Bottom of the lowest band, from local energies, in a face-centred orthorhombic lattice with space group Fdd2

A particle in the infinite continuum has H = −∇² + V, where

V = −0.8 C₁ − C₂
C₁ = cos(x + y) cos z + cos(x − y) sin z
C₂ = cos 2x cos 2z

The coordinates are the phases bᵢ·r of the conventional cell's reciprocal basis, so ∇² = ∂x² + 1.5∂y² + 2∂z², with energies in units of ħ²b₁²/2m. Reciprocal vectors G = (h, j, l) have integer entries that are all even or all odd, and |G|² = h² + 1.5j² + 2l². Bound the least energy E₀, which is measured from V's mean.

Bounds and percentage ranges are rounded outwards (lower limits down, upper ones up). Percentages come from the printed numbers.

Term by term V ≥ −(0.8×2 + 1×1) = −2.6, and subdividing the cell proves V ≥ v = −1.87. To improve on E₀ ≥ −1.87, write H = (∇ + ∇S)†·(∇ + ∇S) + ε, with S real and periodic. Here ε = V + ∇²S − |∇S|² is the local energy of exp(−S). The first term is nonnegative and annihilates exp(−S), so min ε ≤ E₀ ≤ max ε (Barta).

Build S from C₁ and C₂. Each symmetrized wave C below has −∇²C = tC, so its coefficient in ∇Cᵢ·∇Cⱼ is that in CᵢCⱼ times (tᵢ + tⱼ − t)/2.

wave | t | size at most
C₁ | 4.5 | 2
C₂ | 12 | 1
C₃ = cos(x + y) sin z − cos(x − y) cos z | 4.5 | 2
C₄ = cos 2x cos 2y | 10 | 1
C₅ = cos 2x sin 2z | 12 | 1
C₆ = cos(3x + y) cos z − cos(3x − y) sin z | 12.5 | 2
C₇ = cos 2y sin 2z | 14 | 1
C₈ = cos 4x | 16 | 1
C₉ = sin 2x sin 2y cos 2z | 18 | 1
C₁₀ = cos(x + y) sin 3z + cos(x − y) cos 3z | 20.5 | 2
C₁₁ = cos(3x + y) cos 3z + cos(3x − y) sin 3z | 28.5 | 2
C₁₂ = cos 4z | 32 | 1
C₁₃ = cos 4x cos 4z | 48 | 1

C₁² = 1/2 + (1/2) C₄ + (1/2) C₅ + (1/2) C₇ − (1/2) C₉, so |∇C₁|² = 9/4 − (1/4) C₄ − (3/4) C₅ − (5/4) C₇ + (9/4) C₉
C₁C₂ = −(1/4) C₃ + (1/4) C₆ + (1/4) C₁₀ + (1/4) C₁₁, so ∇C₁·∇C₂ = −(3/2) C₃ + (1/2) C₆ − (1/2) C₁₀ − (3/2) C₁₁
C₂² = 1/4 + (1/4) C₈ + (1/4) C₁₂ + (1/4) C₁₃, so |∇C₂|² = 3 + C₈ − C₁₂ − 3 C₁₃

For S = s₁C₁ + s₂C₂, ε has mean −2.25 s₁² − 3 s₂², and its terms include C₁ times −0.8 − 4.5 s₁ and C₂ times −1 − 12 s₂.

The coefficients −8/45 and −1/12 would make ∇²S cancel V. Tuned for a term-by-term estimate, S = −0.18 C₁ − 0.083 C₂ gives
ε = −0.093567 + 0.01 C₁ − 0.004 C₂ + 0.04482 C₃ + 0.0081 C₄ + 0.0243 C₅ − 0.01494 C₆ + 0.0405 C₇ − 0.006889 C₈ − 0.0729 C₉ + 0.01494 C₁₀ + 0.04482 C₁₁ + 0.006889 C₁₂ + 0.020667 C₁₃.
The waves add up to at most 0.44329 in size, so E₀ ≥ −0.5369.

Tuned for the true minimum, S = −0.15 C₁ − 0.084 C₂ gives
ε = −0.071793 − 0.125 C₁ + 0.008 C₂ + 0.0378 C₃ + 0.005625 C₄ + 0.016875 C₅ − 0.0126 C₆ + 0.028125 C₇ − 0.007056 C₈ − 0.050625 C₉ + 0.0126 C₁₀ + 0.0378 C₁₁ + 0.007056 C₁₂ + 0.021168 C₁₃.
Subdivision proves −0.2988 ≤ ε ≤ 0.155 everywhere.

Since min ε is concave in S, it can be maximized numerically, and then proved by subdivision. The listed waves join S in order of their terms' sizes in the last ε above. The shortfall is measured from the upper end of −0.09144 ≤ E₀ ≤ −0.09143, which Ritz's method and a Schur complement give in 474 fully symmetric functions (the ground state is positive, so it has that symmetry).

waves in S | rounded coefficients of C₁, C₂ | E₀ ≥ | relative shortfall | time
C₁ and C₂ | −0.14, −0.083 | −0.2920 | 219% | 47 ms
+ C₃, C₁₁ | −0.16, −0.079 | −0.1923 | 110% | 0.2 s
+ C₆, C₇, C₉ | −0.17, −0.081 | −0.1426 | 56% | 0.5 s
+ C₄, C₅, C₈, C₁₀, C₁₂, C₁₃ | −0.18, −0.083 | −0.1036 | 13% | 0.5 s
+ 13 more from the previous row's ε | −0.18, −0.083 | −0.1008 | 10% | 0.8 s

Add one wave to C₁ and C₂ and optimize again, for six of the eleven others. C₃ with a rounded coefficient of 0.017 gives E₀ ≥ −0.2117 (removing 40% of the shortfall), C₆ with −0.0030 gives −0.2491 (21%), C₇ with 0.0052 gives −0.2437 (24%), C₁₀ with 0.0017 gives −0.2507 (21%) and C₁₁ with 0.0030 gives −0.2000 (46%). C₉ removes little or nothing.

Second-order perturbation theory gives −0.8²×(1/2)/4.5 − 1²×(1/4)/12 ≈ −0.091944, which is provably too low, by 0.55% to 0.57% of |E₀|.